Quantum Max Cut on a graph with 7 vertices and 8 edges

On 7 qubits, hᵢⱼ = (1 − SWAPᵢⱼ)/2 projects on a singlet. Bound the top eigenvalue λ of Σ hᵢⱼ over the 8 edges 1–2, 2–3, 3–4, 3–5, 4–5, 5–6, 5–7, 6–7.

Bounds are rounded outwards (lower ones down, upper ones up). Percentages come from the printed bounds, and the share of λ that the matching achieves is rounded down.

Any state's score bounds λ from below. A maximum cut, {1,3,4,6,7} | {2,5}, misses 3–4, 6–7, and scores 6/2 as a product state. Singlets on the matching 2–3, 4–5, 6–7 leave 1/4 on the other edges, and score 3 + 5/4 = 4.25.

From above, a star of d edges has Σh ≤ (d+1)/2, so the positive parts of 2⟨h⟩ − 1 form a fractional matching. Its dual, yᵢ + yⱼ ≥ 1 with y = 1/2 on every vertex, gives λ ≤ (8 + 3.5)/2 = 5.75.

Squares of Hermitian operators are nonnegative, and expand by h² = h and {hᵢⱼ, hᵢₖ} = (hᵢⱼ + hᵢₖ − hⱼₖ)/2.
  (3 − 2(h₁₂ + h₂₃))² = 9 − 6(h₁₂ + h₂₃) − 2h₁₃, weight 1
  (3 − 2(h₃₄ + h₃₅ + h₄₅))² = 9 − 6(h₃₄ + h₃₅ + h₄₅), weight 1
  (3 − 2(h₅₆ + h₅₇ + h₆₇))² = 9 − 6(h₅₆ + h₅₇ + h₆₇), weight 1
The weighted sum is ≥ 0, with constant 9 + 9 + 9 = 27. Dropping non-edges, each coefficient of −h should reach 6:
  1–2: 6
  2–3: 6
  3–4: 6
  3–5: 6
  4–5: 6
  5–6, 5–7: 6
  6–7: 6
So λ ≤ 27/6 = 4.5.

An eigenstate of total spin 1/2 attains this, so λ = 4.5 exactly, and the stars are 28% off. At level k of a hierarchy, a semidefinite program finds the best sum of squares of degree-k polynomials in Paulis or swaps:
  Pauli level 1 (16 moments): λ ≤ 5.7501, 28% off
  swap level 1 (81 moments): λ ≤ 4.50001, <0.001% off

Total spin 7/2 scores 0. For each lower total spin S, the top eigenvalue, and its bound from swap level 1 with ⟨hS²⟩ = S(S+1)⟨h⟩ imposed:
  S = 5/2, irrep [6,1], dimension 7 − 1 = 6: 2.561; bound 2.562
  S = 3/2, irrep [5,2], dimension 21 − 7 = 14: 4.025; bound 4.083
  S = 1/2, irrep [4,3], dimension 35 − 21 = 14: 4.5; bound 4.501
Only S = 1/2 has a bound reaching λ.

By the printed squares alone, the matching achieves 4.25/4.5 ≥ 94.4% of λ.